Moment hierarchy for the spin-1/2 Heisenberg model on a modulated simple cubic lattice, J = (0.8, 1, 0.3)

Spins 1/2 sit on an infinite simple cubic lattice with a periodic pattern of couplings. Its 3D cell has eight sites (A1 to A6, B1, B2), and A6(−1,0,0) is A6 shifted by (−1,0,0) cells. Each cell's 24 bonds form three symmetry classes:
class 1, J₁ = 0.8: A1–A6, A1–A6(−1,0,0), A2–A3, A2–A3(0,1,0), A4–A5, A4–A5(0,0,−1) (making chains)
class 2, J₂ = 1: A1–B1, A1–B1(0,1,0), A2–B2, A2–B2(−1,0,0), A3–B1, A3–B1(0,0,1), A4–B1, A4–B1(1,0,0), A5–B2, A5–B2(0,−1,0), A6–B2, A6–B2(0,0,−1) (making separate nets)
class 3, J₃ = 0.3: A1–A2, A1–A2(0,0,−1), A3–A5, A3–A5(−1,0,0), A4–A6, A4–A6(0,−1,0) (making chains)
H = Σ J Sᵢ·Sⱼ counts each bond once, with ħ = 1. Bound the ground-state energy per site, e.

Bounds and proved ranges are rounded outwards (lower ends down, upper ends up). Gaps and percentages come from the printed numbers.

Let c₁, c₂, c₃ be the means of ⟨S·S⟩ over each class. Then e = 0.6 c₁ + 1.5 c₂ + 0.225 c₃. Squares give a first bound. Their four-spin terms cancel by S×S = iS, and an unbonded pair is given its extreme S·S.
Let S be A1's spin, and L₁ the sum over A6, A6(−1,0,0), L₂ the sum over B1, B1(0,1,0) and L₃ the sum over A2, A2(0,0,−1). For U = −2.9 S − 0.5 L₁ − 0.4 L₂ − 0.2 L₃ + iS×(L₁ + 0.8 L₂ + 0.3 L₃) and V = 1.5 + S·(L₁ + 0.8 L₂ + 0.3 L₃),
  0 ≤ U†·U + V² = 8.5575 + 9.7 S·L₁ + 8.08 S·L₂ + 3.59 S·L₃ + L₁² + 1.6 L₁·L₂ + 0.65 L₁·L₃ + 0.64 L₂² + 0.52 L₂·L₃ + 0.1075 L₃².
On average S·L₁ = 2c₁, S·L₂ = 2c₂, S·L₃ = 2c₃, L₁² ≤ 2, L₁·L₂ ≤ 1, L₁·L₃ ≤ 1, L₂² ≤ 2, L₂·L₃ ≤ 1 and L₃² ≤ 2, so 19.4 c₁ + 16.16 c₂ + 7.18 c₃ ≥ −14.8225.
Let S be B1's spin, and L₂ the sum over A1, A1(0,−1,0), A3, A3(0,0,−1), A4, A4(−1,0,0). For U = −4S − 0.5 L₂ + iS×L₂ and V = 2 + S·L₂,
  0 ≤ U†·U + V² = 16 + 14S·L₂ + L₂².
On average S·L₂ = 6c₂ and L₂² ≤ 12, so 84c₂ ≥ −28.
Multiplying by 3/97 and 0.01191 and adding gives e ≥ −0.79191 + R, with the remainder R = −0.00024 c₂ + 0.00294 c₃ (rounded away from zero). Since c₂ ≤ 1/4 and c₃ ≥ −3/4, R ≥ −0.00227. So e ≥ −0.7942.

Any state bounds e from above. These repeat a unit along the given cell vectors, perhaps with commuting or disjoint gates on top, so that interval arithmetic can evaluate them on the infinite lattice.
optimized unit | repeated by | e ≤
eight unentangled spins | (1,0,0) (0,1,0) (0,0,1) | −0.5812
eight spins with 24 commuting gates exp(−iθSᶻSᶻ), one a bond, in local axes | (1,0,0) (0,1,0) (0,0,1) | −0.6974
one 16-site cluster | (1,1,0) (1,0,1) (0,1,1) | −0.6565
one 16-site cluster joined by four 4-site gates | (1,1,0) (1,0,1) (0,1,1) | −0.6970

The matrix ⟨P†Q⟩ over any list of operators is positive semidefinite in every state. A ground state averaged over symmetries keeps its energy, so entries can be equated under translations and 48 point operations, and many vanish or coincide by spin symmetries and time reversal. Optimizing over the remaining entries, or moments, is a semidefinite program, whose dual certificate is verified in interval arithmetic. Lists are centred on A1 and B1, with 1 included, and reach is the sum of an operator's sites' distances from the centre, in bonds. For example, with A1, A6, B1 as sites 0 to 2, the matrix's real part, summed over components, includes
P \ Q | S₀ | S₁ | S₂ | iS₀×S₁ | iS₀×S₂
S₀ | 3/4 | c₁ | c₂ | −c₁ | −c₂
S₁ | c₁ | 3/4 | ⟨S₁·S₂⟩ | c₁ | 0
S₂ | c₂ | ⟨S₁·S₂⟩ | 3/4 | 0 | c₂
iS₀×S₁ | −c₁ | c₁ | 0 | 3/8 − (1/2)c₁ | (1/2)⟨S₁·S₂⟩
iS₀×S₂ | −c₂ | 0 | c₂ | (1/2)⟨S₁·S₂⟩ | 3/8 − (1/2)c₂

rung | operators added (how many at each centre) | moments | e ≥ | relative gap to −0.6974 | uncertified c₁, c₂, c₃ | seconds
1 | Sᵢ to reach 1 (7+7) | 9 | −1.7438 | 150% | −0.75, −0.75, −0.75 | <0.1
2 | Sᵢ to reach 3 (63+63) | 75 | −1.7438 | 150% | −0.75, −0.75, −0.75 | <0.1
3 | Sᵢ·Sⱼ on bonds to reach 3 (36+36) | 146 | −1.1083 | 59% | −0.48, −0.48, −0.48 | <0.1
4 | Sᵢ×Sⱼ on bonds to reach 3 (36+36) | 285 | −0.7542 | 8.1% | −0.34, −0.33, −0.26 | 0.2
5 | rank-2 SᵢSⱼ on bonds to reach 3 (36+36) | 285 | −0.7542 | 8.1% | −0.34, −0.33, −0.26 | 0.3
6 | products of spins two steps apart to reach 2 (99+99) | 809 | −0.7358 | 5.5% | −0.34, −0.32, −0.25 | 0.8
7 | three-spin products to reach 3 (180+180) | 1393 | −0.7342 | 5.3% | −0.34, −0.32, −0.25 | 5
8 | Sᵢ to reach 4 (129+129); Sᵢ×Sⱼ on bonds to reach 5 (114+114); three-spin products to reach 4 (228+228) | 4344 | −0.7272 | 4.3% | −0.34, −0.31, −0.25 | 56
Rank 2 is the symmetric traceless part of the tensor product, and pairs two steps apart get all three products. Three-spin products live on connected triples, as Sᵢ(Sⱼ·Sₖ) and Sᵢ·(Sⱼ×Sₖ). The levels of a three-arm star require c₁ + 2c₃ ≥ −1.25, but rungs 1, 2 and 3 have −2.25, −2.25 and −1.44. Rung 4 has −0.86.

Starting from rung 7's −0.7342, each group of operators is either dropped or extended by one shell, and the extensions' gains were used to choose rung 8:
operators | e ≥ if dropped | next reach (how many) | moments | e ≥ if extended
Sᵢ | −0.7416 | 4 (129+129) | 2341 | −0.7313
Sᵢ·Sⱼ on bonds | −0.7342 | 5 (114+114) | 1850 | −0.7342
Sᵢ×Sⱼ on bonds | −0.7409 | 5 (114+114) | 2283 | −0.7293
rank-2 SᵢSⱼ on bonds | −0.7342 | 5 (114+114) | 2740 | −0.7342
products of spins two steps apart | −0.7373 | not run | – | –
three-spin products | −0.7358 | 4 (228+228) | 2446 | −0.7341
Dropping Sᵢ costs most, 0.0074 or 20% of that rung's gap. Of the extensions that were run, that of Sᵢ×Sⱼ on bonds gains most, 0.0049 or 13% of that rung's gap. Adding Sᵢ·Sⱼ on bonds gained 0.6355 at first, but none of that is lost by dropping them now.

Rung 8 raises the −0.7942 worked out above to −0.7272, with a separate certificate that isn't printed. So −0.7272 ≤ e ≤ −0.6974, which is 0.1162 to 0.1460 below the unentangled state's −0.5812. Quantum Monte Carlo on 1728 sites at temperature 1/40 gives an uncertified −0.7108 ± 0.0001, 55% of the way from the lower bound to the upper. Minimizing and maximizing a mean under rung 7 and e ≤ −0.6974 bounds it too.
symmetry-averaged mean | rung 8, uncertified | best trial state | proved range
c₁ | −0.335 | −0.313 | −0.407 to −0.237
c₂ | −0.313 | −0.304 | −0.327 to −0.272
c₃ | −0.249 | −0.239 | −0.353 to −0.123
S·S on A1–A3 (2 steps) | 0.215 | not run | 0.135 to 0.248
S·S on A1–B2 (2 steps) | 0.206 | not run | 0.126 to 0.246
S·S on A1–A5 (3 steps) | −0.214 | not run | −0.295 to −0.084
S·S on A1–A2(1,0,0) (3 steps) | −0.209 | not run | not run
S·S on A1–A3(1,0,0) (4 steps) | 0.203 | not run | not run

At other values of J₃, rung 7 and a state with commuting gates, its repeating unit and angles chosen afresh for each row, give these bounds, beside the rung's uncertified means:
J₃ | e ≥ | e ≤ | relative gap | c₁ | c₂ | c₃ | S·S on A1–A3
−0.3 | −0.6423 | −0.6074 | 5.7% | −0.37 | −0.30 | −0.14 | 0.18
−0.1 | −0.6674 | −0.6332 | 5.4% | −0.36 | −0.31 | −0.19 | 0.20
0.1 | −0.6983 | −0.6633 | 5.3% | −0.35 | −0.31 | −0.22 | 0.21
0.5 | −0.7742 | −0.7350 | 5.3% | −0.33 | −0.32 | −0.28 | 0.22
0.7 | −0.8175 | −0.7757 | 5.4% | −0.31 | −0.32 | −0.30 | 0.22
1.1 | −0.9119 | −0.8648 | 5.4% | −0.29 | −0.31 | −0.33 | 0.22